Three-index conditions on a few orbitals: boryldiazene (H₂BNNH), (8e, 7o)

The model geometry is Cs, with these bond lengths in Å: N1–N2 1.20; B–N2 1.35; N1–H1 1.02; B–H2, B–H3 1.20. Angles: N1–N2–B 180°, H2–B–N2 117°, H1–N1–N2 115°. Dihedral: H2–B–N1–H1 93°. H is the Coulomb Hamiltonian of 8 electrons in the 7 natural orbitals of a ¹A′ CASSCF/cc-pVDZ solution, with 7 inner orbitals (6 a′, 1 a″) kept full. This finite model is defined by its integrals in double precision, and its lower bounds say nothing about the continuum.

Orbitals (Cs labels; main atomic weights):
1 (a′): σ(N1–H1, N1–N2); N1 2s 59%, N1 2p 25%
2 (a′): σ(N1–H1); N1 2p 55%, H1 1s 33%
3 (a′): π(B–N2); N2 2p 65%, B 2p 25%
4 (a″): π(N1–N2); N1 2p 51%, N2 2p 48%
5 (a″): π*(N1–N2); N1 2p 49%, N2 2p 48%
6 (a′): π*(B–N2); B 2p 60%, N2 2p 21%, non-valence 11%
7 (a′): σ*(N1–H1); H1 1s 58%, N1 2p 25%

The determinant Φ with occupations |2222000⟩ lies at −135.2751 hartree. E is H's lowest singlet eigenvalue, in millihartree (mEh) from there, and −E will be called the correlation energy. On which orbitals must T1 and T2′ be imposed to mend the DQG lower bound?

Energy bounds are rounded outwards (lower ones down, upper ones up). The gaps and percentages that follow come from the printed numbers.

⟨H⟩ is linear in the one- and two-electron density matrices (the moments), so its minimum under conditions that every state obeys is a lower bound, here certified in interval arithmetic. The minimizing moments are called the optimum. With annihilators a, occupations n = a†a and their total N, ⟨B†B⟩ ≥ 0 for any linear combination B of monomials aa (D), a†a† (Q) or a†a (G). For aaa (T1) or a†aa (T2), the three-electron terms cancel in ⟨B†B + BB†⟩ ≥ 0. T2′ is ⟨B†B + CC†⟩ ≥ 0, where C is of type a†aa and B adds single annihilators to it. The moments are spin-invariant, and obey the sum rules ⟨X(N − 8)⟩ = ⟨XS_z⟩ = 0 for X = 1 or a†a.

Full CI (260 ¹A′ functions) gives a state Ψ with the leading weights |2222000⟩ 0.928, |2220200⟩ 0.037, |2202020⟩ 0.014, |2022002⟩ 0.0075, |2211110⟩ 0.0021, |2121101⟩ 0.0021 and occupations 1.995, 1.977, 1.964, 1.916, 0.087, 0.038, 0.023. Ψ proves E ≤ −91.392 and is numerically exact, so a lower bound's gap to that is its own slack. DQG gives E ≥ −101.63 in 0.3 s, a gap of 10.238 mEh, or 11% of the correlation energy.

Restricted to k orbitals, T1 and T2′ are matrices with one row for each operator, or k(2k² − k + 1) spin-adapted rows. The DQG optimum, with (uncertified) occupations 1.991, 1.974, 1.959, 1.910, 0.098, 0.041, 0.027, violates them by over 10⁻⁵ on 11 of the 21 pairs, 35 of the 35 triples and 35 of the 35 quadruples of orbitals. An eigenvalue is the least value of a condition's mean square over B with coefficients of norm 1. Each line below adds the conditions on one of the most violated sets to DQG, or on all sets of a size at once, as separate matrices.
orbitals | rows | lowest eigenvalue | E ≥ | DQG gap closed
{6,7} | 14 | −0.0040 | −101.47 | 1.6%
{2,3} | 14 | −0.0035 | −101.55 | 0.8%
{2,3,6} | 48 | −0.0050 | −101.32 | 3.0%
{2,3,7} | 48 | −0.0049 | −101.10 | 5.2%
{1,6,7} | 48 | −0.0048 | −101.40 | 2.2%
{2,3,6,7} | 116 | −0.0070 | −99.24 | 23%
{2,3,5,6} | 116 | −0.0061 | −100.86 | 7.5%
{3,4,5,6} | 116 | −0.0061 | −100.88 | 7.3%
{1,3,6,7} | 116 | −0.0057 | −100.80 | 8.1%
all pairs | 294 | – | −101.38 | 2.4%
all triples | 1680 | – | −100.27 | 13%
all quadruples | 4060 | – | −97.21 | 43%

Now grow the best of those quadruples, 2 [σ(N1–H1)], 3 [π(B–N2)], 6 [π*(B–N2)] and 7 [σ*(N1–H1)], by adding each time the orbital that exposes the lowest eigenvalue. The DQG optimum violates T1 on the set. Take B₁ = a₇↑a₆↓a₃↑ and B₂ = a₇↓a₆↑a₃↑ (braces are anticommutators).
rounded mean of | Ψ | DQG
{B₁†, B₁} = n₃↑n₆↓n₇↑ + (1−n₃↑)(1−n₆↓)(1−n₇↑) = 1 − n₃↑ − n₆↓ − n₇↑ + n₃↑n₆↓ + n₃↑n₇↑ + n₆↓n₇↑ | 0.0017 | 0.0006
{B₂†, B₂} = n₃↑n₆↑n₇↓ + (1−n₃↑)(1−n₆↑)(1−n₇↓) | 0.0010 | 0.0003
{B₁†, B₂} = [n₃↑ + (1−n₃↑)]a†₆↓a†₇↑a₇↓a₆↑ = a†₆↓a†₇↑a₇↓a₆↑ | 0.0000 | 0.0015
In the last column the cross term's size exceeds the Cauchy–Schwarz limit √(0.0006×0.0003) = 0.0004. For B = B₁ − B₂, ⟨B†B + BB†⟩ = 0.0006 + 0.0003 − 2×0.0015 = −0.0021, against 0.0027 in Ψ.
The DQG optimum violates T2′ on the set. Take B₁ = a†₆↓a₆↑a₂↑ and B₂ = a†₇↓a₇↑a₂↑.
rounded mean of | Ψ | DQG
{B₁†, B₁} = n₂↑n₆↑(1−n₆↓) + (1−n₂↑)(1−n₆↑)n₆↓ = n₆↓ + n₂↑n₆↑ − n₂↑n₆↓ − n₆↑n₆↓ | 0.0022 | 0.0006
{B₂†, B₂} = n₂↑n₇↑(1−n₇↓) + (1−n₂↑)(1−n₇↑)n₇↓ | 0.0009 | −0.0003
{B₁†, B₂} = [n₂↑ + (1−n₂↑)]a†₆↑a†₇↓a₇↑a₆↓ = a†₆↑a†₇↓a₇↑a₆↓ | 0.0000 | 0.0015
The last column's −0.0003 for B₂ is already impossible, and the cross term makes it worse. For B = B₁ − B₂, ⟨B†B + BB†⟩ = 0.0006 − 0.0003 − 2×0.0015 = −0.0027, against 0.0031 in Ψ. With 116 rows on {2,3,6,7} (0.5 s), E ≥ −99.24: 23% of the DQG gap is closed.

Adding orbital 1, 4 or 5 would expose an eigenvalue of −0.0041, −0.0022 or −0.0056, so 5 [π*(N1–N2)] is next. The previous optimum violates T1 on the enlarged set. Take B₁ = a₇↑a₅↑a₂↓ and B₂ = a₇↑a₅↓a₂↑.
rounded mean of | Ψ | optimum
{B₁†, B₁} = n₂↓n₅↑n₇↑ + (1−n₂↓)(1−n₅↑)(1−n₇↑) = 1 − n₂↓ − n₅↑ − n₇↑ + n₂↓n₅↑ + n₂↓n₇↑ + n₅↑n₇↑ | 0.0013 | 0.0006
{B₂†, B₂} = n₂↑n₅↓n₇↑ + (1−n₂↑)(1−n₅↓)(1−n₇↑) | 0.0013 | 0.0006
{B₁†, B₂} = [n₇↑ + (1−n₇↑)]a†₂↓a†₅↑a₅↓a₂↑ = a†₂↓a†₅↑a₅↓a₂↑ | 0.0005 | 0.0016
In the last column the cross term's size exceeds the Cauchy–Schwarz limit √(0.0006×0.0006) = 0.0006. For B = B₁ − B₂, ⟨B†B + BB†⟩ = 0.0006 + 0.0006 − 2×0.0016 = −0.0020, against 0.0016 in Ψ.
The previous optimum violates T2′ on the enlarged set. Take B₁ = a†₃↓a₆↑a₅↑ and B₂ = a†₅↓a₆↑a₃↑.
rounded mean of | Ψ | optimum
{B₁†, B₁} = (1−n₃↓)n₅↑n₆↑ + n₃↓(1−n₅↑)(1−n₆↑) = n₃↓ − n₃↓n₅↑ − n₃↓n₆↑ + n₅↑n₆↑ | 0.9385 | 0.9413
{B₂†, B₂} = n₃↑(1−n₅↓)n₆↑ + (1−n₃↑)n₅↓(1−n₆↑) | 0.0014 | 0.0003
{B₁†, B₂} = −[n₆↑ + (1−n₆↑)]a†₅↑a†₅↓a₃↓a₃↑ = −a†₅↑a†₅↓a₃↓a₃↑ | 0.0191 | 0.0363
In the last column the cross term's size exceeds the Cauchy–Schwarz limit √(0.9413×0.0003) = 0.0168. For B = B₁ − 17B₂, ⟨B†B + BB†⟩ = 0.9413 + 289×0.0003 − 34×0.0363 = −0.2062, against 0.6937 in Ψ. With 230 rows on {2,3,5,6,7} (0.7 s), E ≥ −98.69: 29% of the DQG gap is closed.

Adding orbital 1 or 4 would expose an eigenvalue of −0.0037 or −0.0068, so 4 [π(N1–N2)] is next. The previous optimum violates T1 on the enlarged set. Take B₁ = a₅↑a₃↓a₃↑ and B₂ = a₆↑a₄↓a₃↑.
rounded mean of | Ψ | optimum
{B₁†, B₁} = n₃↑n₃↓n₅↑ + (1−n₃↑)(1−n₃↓)(1−n₅↑) = 1 − n₃↑ − n₃↓ − n₅↑ + n₃↑n₃↓ + n₃↑n₅↑ + n₃↓n₅↑ | 0.0558 | 0.0532
{B₂†, B₂} = n₃↑n₄↓n₆↑ + (1−n₃↑)(1−n₄↓)(1−n₆↑) | 0.0014 | 0.0011
{B₁†, B₂} = [n₃↑ + (1−n₃↑)]a†₃↓a†₅↑a₆↑a₄↓ = a†₃↓a†₅↑a₆↑a₄↓ | −0.0048 | −0.0098
In the last column the cross term's size exceeds the Cauchy–Schwarz limit √(0.0532×0.0011) = 0.0076. For B = B₁ + 4B₂, ⟨B†B + BB†⟩ = 0.0532 + 16×0.0011 − 8×0.0098 = −0.0076, against 0.0398 in Ψ.
The previous optimum violates T2′ on the enlarged set. Take B₁ = a†₅↓a₇↑a₆↑ and B₂ = a†₄↓a₇↑a₂↑.
rounded mean of | Ψ | optimum
{B₁†, B₁} = (1−n₅↓)n₆↑n₇↑ + n₅↓(1−n₆↑)(1−n₇↑) = n₅↓ − n₅↓n₆↑ − n₅↓n₇↑ + n₆↑n₇↑ | 0.0397 | 0.0400
{B₂†, B₂} = n₂↑(1−n₄↓)n₇↑ + (1−n₂↑)n₄↓(1−n₇↑) | 0.0008 | −0.0002
{B₁†, B₂} = [n₇↑ + (1−n₇↑)]a†₄↓a†₆↑a₅↓a₂↑ = a†₄↓a†₆↑a₅↓a₂↑ | 0.0039 | 0.0054
The last column's −0.0002 for B₂ is already impossible, and the cross term makes it worse. For B = B₁ − 5B₂, ⟨B†B + BB†⟩ = 0.0400 − 25×0.0002 − 10×0.0054 = −0.0190, against 0.0207 in Ψ. With 402 rows on {2,3,4,5,6,7} (1.4 s), E ≥ −95.92: 56% of the DQG gap is closed.

Orbital 1 [σ(N1–H1, N1–N2)] comes last. With 644 rows on {1,2,3,4,5,6,7} (3.3 s), E ≥ −91.708: 97% of the DQG gap is closed, and 0.316 mEh (0.35% of the correlation energy) is left.

Leaving one orbital out loses part of the full gain, from DQG to T1 and T2′ on all orbitals:
orbital | occupation in Ψ | E ≥ | share of the full gain lost
1 [σ(N1–H1, N1–N2)] | 1.995 | −95.92 | 42%
2 [σ(N1–H1)] | 1.977 | −98.40 | 67%
3 [π(B–N2)] | 1.964 | −97.29 | 56%
4 [π(N1–N2)] | 1.916 | −96.06 | 44%
5 [π*(N1–N2)] | 0.087 | −96.15 | 45%
6 [π*(B–N2)] | 0.038 | −97.41 | 57%
7 [σ*(N1–H1)] | 0.023 | −97.05 | 54%

So 6 of the 7 orbitals, with 62% of the rows, bring 58% of what all 7 gain.